26 free fermions in a polyomino of 16 squares

· · A · B · ·
· · C D E F G
H I J K L M ·
· N O · P · ·

A to P are unit squares. Spinless fermions fill the lowest 26 levels λₙ of the continuum −∇² in their union, which has hard walls. Bound each level and the total energy. Which level is sin πx sin πy?

Bounds are rounded outwards (lower ones down, upper ones up). Gaps and percentages come from the printed bounds.

With area 16, the Li–Yau bound on the sum is 2π×26²/16 ≥ 265.4. Cutting the region into rectangles, and freeing each side that isn't entirely wall, lowers every level. A rectangle's levels are π² times the sum of (half-waves/length)² along x and y:

piece | size | hard on | levels/π²
A, B | 1×1 | left, right, top | 1 + (1/2)² = 5/4; too high: 1 + (3/2)² = 13/4
CDEJKL | 3×2 | no side | 0 + 0 = 0; (1/3)² + 0 = 1/9; 0 + (1/2)² = 1/4; (1/3)² + (1/2)² = 13/36; (2/3)² + 0 = 4/9; (2/3)² + (1/2)² = 25/36; 0 + 1 = 1; 1 + 0 = 1; (1/3)² + 1 = 10/9; 1 + (1/2)² = 5/4; (2/3)² + 1 = 13/9; (4/3)² + 0 = 16/9; 1 + 1 = 2; too high: (4/3)² + (1/2)² = 73/36
FM | 1×2 | bottom, top | 0 + (1/2)² = 1/4; 0 + 1 = 1; 1 + (1/2)² = 5/4; 1 + 1 = 2; too high: 0 + (3/2)² = 9/4
G | 1×1 | right, bottom, top | (1/2)² + 1 = 5/4; too high: (3/2)² + 1 = 13/4
HI | 2×1 | left, top | (1/4)² + (1/2)² = 5/16; (3/4)² + (1/2)² = 13/16; (5/4)² + (1/2)² = 29/16; too high: (1/4)² + (3/2)² = 37/16
NO | 2×1 | left, right, bottom | (1/2)² + (1/2)² = 1/2; 1 + (1/2)² = 5/4; too high: (1/2)² + (3/2)² = 5/2
P | 1×1 | left, right, bottom | 1 + (1/2)² = 5/4; too high: 1 + (3/2)² = 13/4

Hard partitions raise every level:

piece | size | levels/π²
AC | 1×2 | 1 + (1/2)² = 5/4; 1 + 1 = 2; 1 + (3/2)² = 13/4; too high: 2² + (1/2)² = 17/4
B, G, H, P | 1×1 | 1 + 1 = 2; too high: 1 + 2² = 5
DEFKLM | 3×2 | (1/3)² + (1/2)² = 13/36; (2/3)² + (1/2)² = 25/36; (1/3)² + 1 = 10/9; 1 + (1/2)² = 5/4; (2/3)² + 1 = 13/9; 1 + 1 = 2; (4/3)² + (1/2)² = 73/36; (1/3)² + (3/2)² = 85/36; (2/3)² + (3/2)² = 97/36; (4/3)² + 1 = 25/9; (5/3)² + (1/2)² = 109/36; 1 + (3/2)² = 13/4; too high: (5/3)² + 1 = 34/9
IJNO | 2×2 | (1/2)² + (1/2)² = 1/2; (1/2)² + 1 = 5/4; 1 + (1/2)² = 5/4; 1 + 1 = 2; (1/2)² + (3/2)² = 5/2; (3/2)² + (1/2)² = 5/2; 1 + (3/2)² = 13/4; (3/2)² + 1 = 13/4; too high: (1/2)² + 2² = 17/4

Crouzeix–Raviart levels μₙ on triangles of diameter at most h give 1/λₙ ≤ 1/μₙ + (0.1893h)² (Liu). This proves λ₃₃ ≥ 35.8, which lets the Lehmann–Goerisch method turn 32 piecewise polynomial Ritz functions into lower bounds. Level by level, there are four lower bounds and two upper ones:

n | ≥ cut | ≥ enclosing 7×4 box | ≥ Liu | ≥ Lehmann | ≤ Ritz | ≤ partitioned
1 | 0 | 0.81 | 2.56 | 2.57995 | 2.57997 | 3.57
2 | 1.09 | 1.42 | 3.72 | 3.75012 | 3.75014 | 4.94
3 | 2.46 | 2.42 | 5.09 | 5.12264 | 5.12265 | 6.86
4 | 2.46 | 2.66 | 7.25 | 7.30286 | 7.30288 | 10.97
5 | 3.08 | 3.27 | 7.97 | 8.06762 | 8.06766 | 12.34
6 | 3.56 | 3.83 | 9.53 | 9.62413 | 9.62418 | 12.34
7 | 4.38 | 4.28 | 10.14 | 10.23247 | 10.23251 | 12.34
8 | 4.93 | 5.65 | 10.65 | 10.73033 | 10.73036 | 12.34
9 | 6.85 | 5.69 | 12.50 | 12.59968 | 12.59971 | 14.26
10 | 8.01 | 5.75 | 13.33 | 13.45164 | 13.45168 | 19.74
11 | 9.86 | 6.35 | 13.53 | 13.63258 | 13.63262 | 19.74
12 | 9.86 | 7.36 | 14.49 | 14.60069 | 14.60072 | 19.74
13 | 9.86 | 7.50 | 14.95 | 15.05567 | 15.05569 | 19.74
14 | 10.96 | 7.86 | 15.78 | 15.88718 | 15.88720 | 19.74
15 | 12.33 | 8.77 | 16.99 | 17.12067 | 17.12071 | 19.74
16 | 12.33 | 9.71 | 17.89 | 18.05605 | 18.05609 | 19.74
17 | 12.33 | 10.07 | 19.60 | 19.73920 | 19.73921 | 20.02
18 | 12.33 | 10.48 | 20.77 | 21.03768 | 21.03778 | 23.31
19 | 12.33 | 10.58 | 21.15 | 21.35269 | 21.35274 | 24.68
20 | 12.33 | 10.67 | 21.38 | 21.62751 | 21.62759 | 24.68
21 | 12.33 | 11.68 | 23.51 | 23.79105 | 23.79113 | 26.60
22 | 14.25 | 12.33 | 23.78 | 24.04853 | 24.04868 | 27.42
23 | 17.54 | 12.80 | 24.61 | 24.96007 | 24.96026 | 29.89
24 | 17.88 | 13.09 | 25.79 | 26.13065 | 26.13085 | 32.08
25 | 19.73 | 13.50 | 27.55 | 27.86661 | 27.86696 | 32.08
26 | 19.73 | 14.90 | 28.14 | 28.48065 | 28.48109 | 32.08

Below, bracketing sums the cut and partitioned columns, and the finer Liu row and the last row sum theirs. The other rows are separate runs. Rows with a polynomial degree use Lehmann–Goerisch and Ritz, on meshes that are plain or graded towards the re-entrant corners. Liu's totals are compared with the last upper bound.

method | size | total ≥ | total ≤ | gap/upper | time
bracketing | 8 and 7 pieces | 252 | 501 | 50% | –
Liu, h = 0.35 | 716 edges | 366.5 | – | 12% | 0.1 s
Liu, h = 0.088 | 12080 edges | 412.6 | – | 1.0% | 2.0 s
degree 2 | 205 functions | no bound, as Ritz value 32 is 36.69 | 436.2 | – | 10 ms
degree 3 | 499 functions | 413.3 | 418.3 | 1.2% | 50 ms
degree 3, graded | 1417 functions | 415.9 | 417.3 | 0.34% | 0.1 s
degree 5, graded | 6691 functions | 416.8489 | 416.8511 | 0.00053% | 0.7 s

The function sin πx sin πy vanishes on every grid line, so 2π² = 19.739… is an exact level. Only the enclosure of λ₁₇ contains it, so it is that level, and simple. It has 16 nodal domains, where Courant's theorem allows 17.